Two-electron density-matrix bounds for triplet OsC at 3.4 Å, (10e, 9o)

The bond is stretched from 1.69 to 3.4 Å. H is the Coulomb Hamiltonian of 10 electrons in the 9 natural orbitals of a ³A₂ CASSCF/def2-SVP (core potential on Os) solution, with 6 inner orbitals (4 a₁, 1 b₁, 1 b₂) kept full. This finite model is defined by its integrals in double precision, and its lower bounds say nothing about the continuum.

Orbitals (C2v labels; main atomic weights):
1 (a₁): Os 6sσ
2 (a₁): C 2sσ
3 (b₁), 4 (b₂): π; Os 5d 53%, C 2p 47%
5 (a₁): Os 5dσ
6 (a₂): Os 5dδ
7 (b₁), 8 (b₂): π*; C 2p 53%, Os 5d 46%
9 (a₁): C 2pσ

The determinant Φ with occupations |222211000⟩ and unpaired spins up lies at −127.0152 hartree. E is H's lowest triplet eigenvalue, in millihartree (mEh) from there, and −E will be called the correlation energy. How closely does each positivity condition bound E, and what does it forbid?

Energy bounds are rounded outwards (lower ones down, upper ones up). The gaps and percentages that follow come from the printed numbers, and are rounded down where marked ≥.

⟨H⟩ is linear in the one- and two-electron density matrices (the moments), so its minimum under conditions that every state obeys is a lower bound, here certified in interval arithmetic. The minimizing moments are called the optimum. With annihilators a, occupations n = a†a and their total N, ⟨B†B⟩ ≥ 0 for any linear combination B of monomials aa (D), a†a† (Q) or a†a (G). For aaa (T1) or a†aa (T2), the three-electron terms cancel in ⟨B†B + BB†⟩ ≥ 0. T2′ is ⟨B†B + CC†⟩ ≥ 0, where C is of type a†aa and B adds single annihilators to it. The moments are averaged over the triplet (Ψ's below, too), and obey the sum rules ⟨S²⟩ = 2 and ⟨X(N − 10)⟩ = 0 for X = 1 or a†a. So the 10 electrons form 14 singlet and 31 triplet pairs, and the 8 holes 9 and 19. The 498 distinct moments fill blocks of these sizes.
operators | A₁ | A₂ | B₁ | B₂
D, Q, spin 0 | 17 | 8 | 10 | 10
D, Q, spin 1 | 8 | 8 | 10 | 10
G, spin 0 | 25 | 16 | 20 | 20
G, spin 1 | 25 | 16 | 20 | 20
T1, spin 1/2 | 64 | 56 | 60 | 60
T1, spin 3/2 | 16 | 24 | 22 | 22
T2, spin 1/2 | 196 | 169 | 182 | 182
T2, spin 3/2 | 80 | 80 | 82 | 82

H couples Φ by V = 346 mEh to a function with occupations |221111110⟩ that lies Δ = 445 above it, so those two alone reach about Δ/2 − √(V² + Δ²/4) = −189. Full CI (1,904 ³A₂ functions) gives a state Ψ with the leading weights |221111110⟩ 0.159, |222211000⟩ 0.123, |221211100⟩ 0.110, |222111010⟩ 0.110, |220211200⟩ 0.100, |222011020⟩ 0.100 and occupations 1.991, 1.954, 1.062, 1.062, 1.000, 1.000, 0.938, 0.938, 0.054. With such a weight, Φ may lie well above the Hartree–Fock determinant, which would make relative gaps look smaller. Another triplet lies only about 15 mEh higher, so an optimum may resemble a mixture of states more than Ψ. Ψ proves E ≤ −469.232 and is numerically exact, so a lower bound's gap to that is its own slack. Among cheaper upper bounds, CISD (146 functions) gives −367, CISDT (624 functions) gives −430 and CISDTQ (1,335 functions) gives −462.5, with excitations counted by orbital occupations.

In the ladder, Pauli caps each spin orbital at one electron. An eigenvalue is the least value of a condition's mean square over B with coefficients of norm 1, and the last column has those below −10⁻⁵ of the next two conditions, at each optimum.
conditions | E ≥ | gap | gap over −E | seconds | eigenvalues
D | −8346 | 7876.768 | 1679% | 0.1 | Q −4.0, G −20
D+Pauli | −7314 | 6844.768 | 1459% | 0.2 | Q −1.0, G −7.0
DQ | −4301 | 3831.768 | 817% | 0.2 | G −3.0, T1 −0.50
DG | −550.0 | 80.768 | 17% | 0.3 | Q −0.23, T1 −0.23
DQG | −487.63 | 18.398 | 3.9% | 0.3 | T1 −0.081, T2 −0.12
DQG+T1 | −481.17 | 11.938 | 2.5% | 0.8 | T2 −0.040, T2′ −0.048
DQG+T2 | −473.23 | 3.998 | 0.85% | 5.7 | T1 −0.012, T2′ −0.0050
DQG+T1+T2 | −471.62 | 2.388 | 0.51% | 5.6 | T2′ −0.0051
DQG+T1+T2′ | −470.281 | 1.049 | 0.22% | 7.4 | –

D alone lets orbital 5 [Os 5dσ] hold 4.98 electrons, and Pauli closes 13% of the D gap.

The D+Pauli optimum violates Q, for example on orbital 5 [Os 5dσ]. For B = a†₅↑a†₅↓, B†B = (1−n₅↑)(1−n₅↓) = 1 − n₅↑ − n₅↓ + n₅↑n₅↓ has the rounded mean 0.000 in Ψ, but −0.974 in that optimum. In all, Q closes 44% of the D+Pauli gap. Imposing this inequality alone gives E ≥ −7297, or 0.6% of the gain from Q.

The DQ optimum violates G, for example on orbitals 4 [π] and 7 [π*]. For B = a†₄↑a₇↑, B†B = (1−n₄↑)n₇↑ = n₇↑ − n₄↑n₇↑ has the mean 0.241 in Ψ, but −1.547 in that optimum. In all, G closes 99.5% of the DQ gap. Imposing this inequality alone gains next to nothing. All of G on these 2 orbitals gains next to nothing.

The DG optimum violates Q, for example on orbital 1 [Os 6sσ]. For B = a†₁↑a†₁↓, B†B = (1−n₁↑)(1−n₁↓) = 1 − n₁↑ − n₁↓ + n₁↑n₁↓ has the rounded mean 0.000 in Ψ, but −0.066 in that optimum. In all, Q closes 77% of the DG gap. Imposing this inequality alone gives E ≥ −548.7, or 2.1% of the gain from Q.

The DQG optimum violates T1, for example on orbitals 4 [π], 6 [Os 5dδ] and 8 [π*]. Take B₁ = a₆↑a₄↓a₄↑, B₂ = a₈↑a₆↓a₄↑ and B₃ = a₈↓a₆↑a₄↑ (braces are anticommutators).
rounded mean of | Ψ | DQG
{B₁†, B₁} = n₄↑n₄↓n₆↑ + (1−n₄↑)(1−n₄↓)(1−n₆↑) = 1 − n₄↑ − n₄↓ − n₆↑ + n₄↑n₄↓ + n₄↑n₆↑ + n₄↓n₆↑ | 0.314 | 0.390
{B₂†, B₂} = n₄↑n₆↓n₈↑ + (1−n₄↑)(1−n₆↓)(1−n₈↑) | 0.165 | 0.058
{B₃†, B₃} = n₄↑n₆↑n₈↓ + (1−n₄↑)(1−n₆↑)(1−n₈↓) | 0.069 | 0.035
{B₁†, B₂} = [n₄↑ + (1−n₄↑)]a†₄↓a†₆↑a₈↑a₆↓ = a†₄↓a†₆↑a₈↑a₆↓ | 0.207 | 0.137
{B₁†, B₃} = −[n₄↑n₆↑ − (1−n₄↑)(1−n₆↑)]a†₄↓a₈↓ = (1 − n₄↑ − n₆↑)a†₄↓a₈↓ | −0.113 | −0.052
{B₂†, B₃} = [n₄↑ + (1−n₄↑)]a†₆↓a†₈↑a₈↓a₆↑ = a†₆↓a†₈↑a₈↓a₆↑ | −0.047 | 0.040
For B = B₁ − 2B₂ + 2B₃, the last column gives ⟨B†B + BB†⟩ = 0.390 + 4×0.058 + 4×0.035 − 4×0.137 − 4×0.052 − 8×0.040 = −0.314, against 0.346 in Ψ. In all, T1 closes 35% of the DQG gap. Imposing this 3×3 block alone gains next to nothing. All of T1 on these 3 orbitals gives E ≥ −487.61, or 0.3% of the gain from T1.

The DQG optimum violates T2, for example on orbitals 4 [π], 6 [Os 5dδ] and 8 [π*]. Take B₁ = a†₆↓a₄↓a₄↑, B₂ = a†₆↑a₈↑a₄↑ and B₃ = a†₆↓a₈↓a₄↑.
rounded mean of | Ψ | DQG
{B₁†, B₁} = n₄↑n₄↓(1−n₆↓) + (1−n₄↑)(1−n₄↓)n₆↓ = n₆↓ + n₄↑n₄↓ − n₄↑n₆↓ − n₄↓n₆↓ | 0.314 | 0.393
{B₂†, B₂} = n₄↑(1−n₆↑)n₈↑ + (1−n₄↑)n₆↑(1−n₈↑) | 0.165 | 0.057
{B₃†, B₃} = n₄↑(1−n₆↓)n₈↓ + (1−n₄↑)n₆↓(1−n₈↓) | 0.069 | 0.034
{B₁†, B₂} = [n₄↑ + (1−n₄↑)]a†₄↓a†₆↑a₈↑a₆↓ = a†₄↓a†₆↑a₈↑a₆↓ | 0.207 | 0.137
{B₁†, B₃} = [n₄↑(1−n₆↓) − (1−n₄↑)n₆↓]a†₄↓a₈↓ = (n₄↑ − n₆↓)a†₄↓a₈↓ | 0.113 | 0.051
{B₂†, B₃} = −[n₄↑ + (1−n₄↑)]a†₆↓a†₈↑a₈↓a₆↑ = −a†₆↓a†₈↑a₈↓a₆↑ | 0.047 | −0.040
For B = B₁ − 2B₂ − 2B₃, the last column gives ⟨B†B + BB†⟩ = 0.393 + 4×0.057 + 4×0.034 − 4×0.137 − 4×0.051 − 8×0.040 = −0.315, against 0.346 in Ψ. In all, T2 closes 78% of the DQG gap. Imposing this 3×3 block alone gains next to nothing. All of T2 on these 3 orbitals gives E ≥ −487.61, or 0.1% of the gain from T2.

The DQG+T1 optimum violates T2, for example on orbitals 2 [C 2sσ], 3 [π] and 7 [π*]. Take B₁ = a†₂↓a₇↓a₂↑ and B₂ = a†₂↓a₃↓a₂↑.
rounded mean of | Ψ | DQG+T1
{B₁†, B₁} = n₂↑(1−n₂↓)n₇↓ + (1−n₂↑)n₂↓(1−n₇↓) = n₂↓ − n₂↑n₂↓ + n₂↑n₇↓ − n₂↓n₇↓ | 0.000 | 0.004
{B₂†, B₂} = n₂↑(1−n₂↓)n₃↓ + (1−n₂↑)n₂↓(1−n₃↓) | 0.000 | 0.001
{B₁†, B₂} = [n₂↑(1−n₂↓) − (1−n₂↑)n₂↓]a†₇↓a₃↓ = (n₂↑ − n₂↓)a†₇↓a₃↓ | 0.000 | 0.010
In the last column the cross term's size exceeds the Cauchy–Schwarz limit √(0.004×0.001) = 0.002. For B = B₁ − B₂, ⟨B†B + BB†⟩ = 0.004 + 0.001 − 2×0.010 = −0.015, against 0.000 in Ψ. In all, T2 closes 80% of the DQG+T1 gap. Imposing this 2×2 block alone gives E ≥ −480.61, or 5.9% of the gain from T2. All of T2 on these 3 orbitals gives E ≥ −480.04, or 12% of that gain.

T2′ closes 56% of the DQG+T1+T2 gap. Its eigenvalue −0.0051 at that optimum belongs to B = 0.54 a₉↑ + 0.37 a₅↑ + 0.18 n₅↓a₅↑ + 0.14 n₉↓a₁↑ + 0.14 a†₇↓a₉↑a₃↓ + …

The optima's moments, here and above, are uncertified. In this selection, n with no arrow counts both spins, and S is an orbital's spin.
rounded mean of | Ψ | DQG+T1+T2′ | DQG+T1 | DQG | DQ
n₁ | 1.991 | 1.954 | 1.814 | 1.839 | 1.965
n₂ | 1.954 | 1.951 | 1.915 | 1.876 | 1.011
n₃, n₄ | 1.062 | 1.085 | 1.144 | 1.160 | 1.000
n₅ | 1.000 | 1.007 | 1.060 | 1.078 | 1.005
n₆ | 1.000 | 1.000 | 1.009 | 0.999 | 1.000
n₇, n₈ | 0.938 | 0.912 | 0.816 | 0.797 | 1.000
n₉ | 0.054 | 0.095 | 0.280 | 0.294 | 1.020
a†₇↑a†₇↓a₃↓a₃↑ | −0.311 | −0.307 | −0.304 | −0.351 | −0.299
a†₉↑a†₉↓a₂↓a₂↑ | −0.147 | −0.141 | −0.146 | −0.180 | 0.001
a†₉↑a†₉↓a₁↓a₁↑ | −0.014 | −0.016 | −0.075 | −0.078 | 0.001
S₅·S₆ | 0.250 | 0.248 | 0.224 | 0.224 | 0.000
S₃·S₇ | 0.092 | 0.089 | 0.060 | 0.041 | −0.001

So −470.281 ≤ E ≤ −469.232. CISD provably holds at least 367/487.63 ≥ 75.2% of the correlation energy by DQG, and 367/470.281 ≥ 78.0% by DQG+T1+T2′.